²⁷Mg in Elliott's model with spin–orbit coupling and pairing: Casimir bounds

²⁷Mg is modelled as four protons and seven neutrons in the sd shell, a finite basis of six oscillator orbitals, outside ¹⁶O. In MeV,
H = −0.05 Q·Q − 0.5 Σl·s − 0.2 P,
where Q = Σ √(16π/5) r²Y₂ is Elliott's quadrupole operator within the shell (oscillator length 1), Σl·s is the spin–orbit coupling, and P is isovector pairing, which has the eigenvalue 6 on one fully coherent L = S = 0 pair. Bound the ground-state energy E.

Bounds are rounded outwards (lower ones down, upper ones up). Gaps come from the printed numbers.

E is at least the sum of the terms' separate minima, which group theory bounds. Q·Q = 4C − 3L(L + 1) ≤ 4C, with the SU(3) Casimir C = λ² + μ² + λμ + 3λ + 3μ. The orbital symmetry is a Young diagram of 11 boxes, with at most four columns (for the four spin–isospin states), the first two holding at least 7. Its greatest C comes from giving its rows to orbitals (n_z, n_x, n_y) in an extreme order, with λ = Σ(n_z − n_x) and μ = Σ(n_x − n_y). For [4 4 2 1],
4·(2,0,0) + 4·(1,1,0) + 2·(1,0,1) + (0,2,0) = (14, 6, 2), so (λ, μ) = (8, 4) and C = 148.
Another order gives 4·(2,0,0) + 4·(1,1,0) + 2·(0,2,0) + (1,0,1) = (13, 8, 1), so (λ, μ) = (5, 7) and C = 145.
The best eight of the 15 diagrams are:
diagram | quanta | (λ, μ) | C | −0.2 C
[4 4 2 1] | (14, 6, 2) | (8, 4) | 148 | −29.6
[4 3 3 1] | 4·(2,0,0) + 3·(1,1,0) + 3·(1,0,1) + (0,2,0) = (14, 5, 3) | (9, 2) | 136 | −27.2
[4 4 1 1 1] | 4·(2,0,0) + 4·(1,1,0) + (1,0,1) + (0,2,0) + (0,1,1) = (13, 7, 2) | (6, 5) | 124 | −24.8
[4 3 2 2] | 4·(2,0,0) + 3·(1,1,0) + 2·(1,0,1) + 2·(0,2,0) = (13, 7, 2) | (6, 5) | 124 | −24.8
[4 3 2 1 1] | 4·(2,0,0) + 3·(1,1,0) + 2·(1,0,1) + (0,2,0) + (0,1,1) = (13, 6, 3) | (7, 3) | 109 | −21.8
[3 3 3 2] | 3·(2,0,0) + 3·(1,1,0) + 3·(0,2,0) + 2·(1,0,1) = (11, 9, 2) | (2, 7) | 94 | −18.8
[4 2 2 2 1] | 4·(2,0,0) + 2·(1,1,0) + 2·(1,0,1) + 2·(0,2,0) + (0,1,1) = (12, 7, 3) | (5, 4) | 88 | −17.6
[3 3 3 1 1] | 3·(2,0,0) + 3·(1,1,0) + 3·(0,2,0) + (1,0,1) + (0,1,1) = (10, 10, 2) | (0, 8) | 88 | −17.6

Next, l·s is 1 in d5/2, 0 in s1/2 and −3/2 in d3/2. Filling in that order with protons and with neutrons, Σl·s ≤ [4·1] + [6·1 + 1·0] = 10. The SO(5) quasi-spin Casimir gives P = (11 − v)(19 − v)/8 + [t(t + 1) − T(T + 1)]/2, when v nucleons of isospin t are unpaired. For T ≥ 3/2, its greatest values are 21 at (v, t, T) = (1, 1/2, 3/2), 37/2 at (1, 1/2, 5/2), 16 at (3, 3/2, 3/2), 15 at (1, 1/2, 7/2) and 29/2 at (3, 1/2, 3/2). Together, E ≥ −29.6 − 0.5·10 − 0.2·21 = −38.8 MeV.

The density-matrix conditions DQG (⟨O†O⟩ ≥ 0 for O quadratic in the nucleon operators) and T1, T2 (⟨O†O + OO†⟩ ≥ 0 for cubic O), averaged over isospin with ⟨T²⟩ ≥ 15/4, treat the terms together. The caps Q·Q ≤ 592, Σl·s ≤ 10 and P ≤ 21 can be added to them. Gaps to the best upper bound are shares of the quadrupole energy's cap, 29.6 MeV, and the relaxations' means are uncertified.
method | bound | gap | ⟨Q·Q⟩ | ⟨Σl·s⟩ | ⟨P⟩ | time
separate minima | ≥ −38.80 | 24% | – | – | – | –
DQG | ≥ −53.44 | 73% | 979.51 | 0.17 | 21.89 | 80 ms
DQG, caps | ≥ −36.78 | 17% | 592.00 | 6.18 | 20.46 | 90 ms
DQG, T1, T2 | ≥ −35.85 | 14% | 638.38 | 1.77 | 15.18 | 0.9 s
DQG, T1, T2, caps | ≥ −34.93 | 11% | 592.00 | 3.69 | 17.40 | 0.8 s
Hartree–Fock | ≤ −27.87 | – | 514.55 | 1.49 | 7.00 | 0.3 s
diagonalization | ≤ −31.79 | – | 584.04 | 1.18 | 10.00 | 4 s

The DQG optimum exceeds Q·Q's cap by 387.51 and P's cap by 0.89. Adding one cap alone raises its bound to −36.78 for Q·Q and −53.36 for P, and the other changes nothing to these digits. With T1 and T2, the optimum exceeds Q·Q's cap by 46.38. Bounding only the mean of T² admits states of lower isospin, for which these caps needn't hold. In the best trial state, the terms fall short of their caps by 0.05·(592 − 584.04) ≈ 0.40 MeV (Q·Q), 0.5·(10 − 1.18) ≈ 4.41 MeV (Σl·s) and 0.2·(21 − 10.00) ≈ 2.20 MeV (P). In all, −34.93 ≤ E ≤ −31.79 MeV, with the lower bound from the row for DQG, T1, T2 and caps, whose own certificate isn't printed. Since no other term can pass its cap, the ground state has ⟨Q·Q⟩ ≥ (31.79 − 0.5·10 − 0.2·21)/0.05 ≥ 451.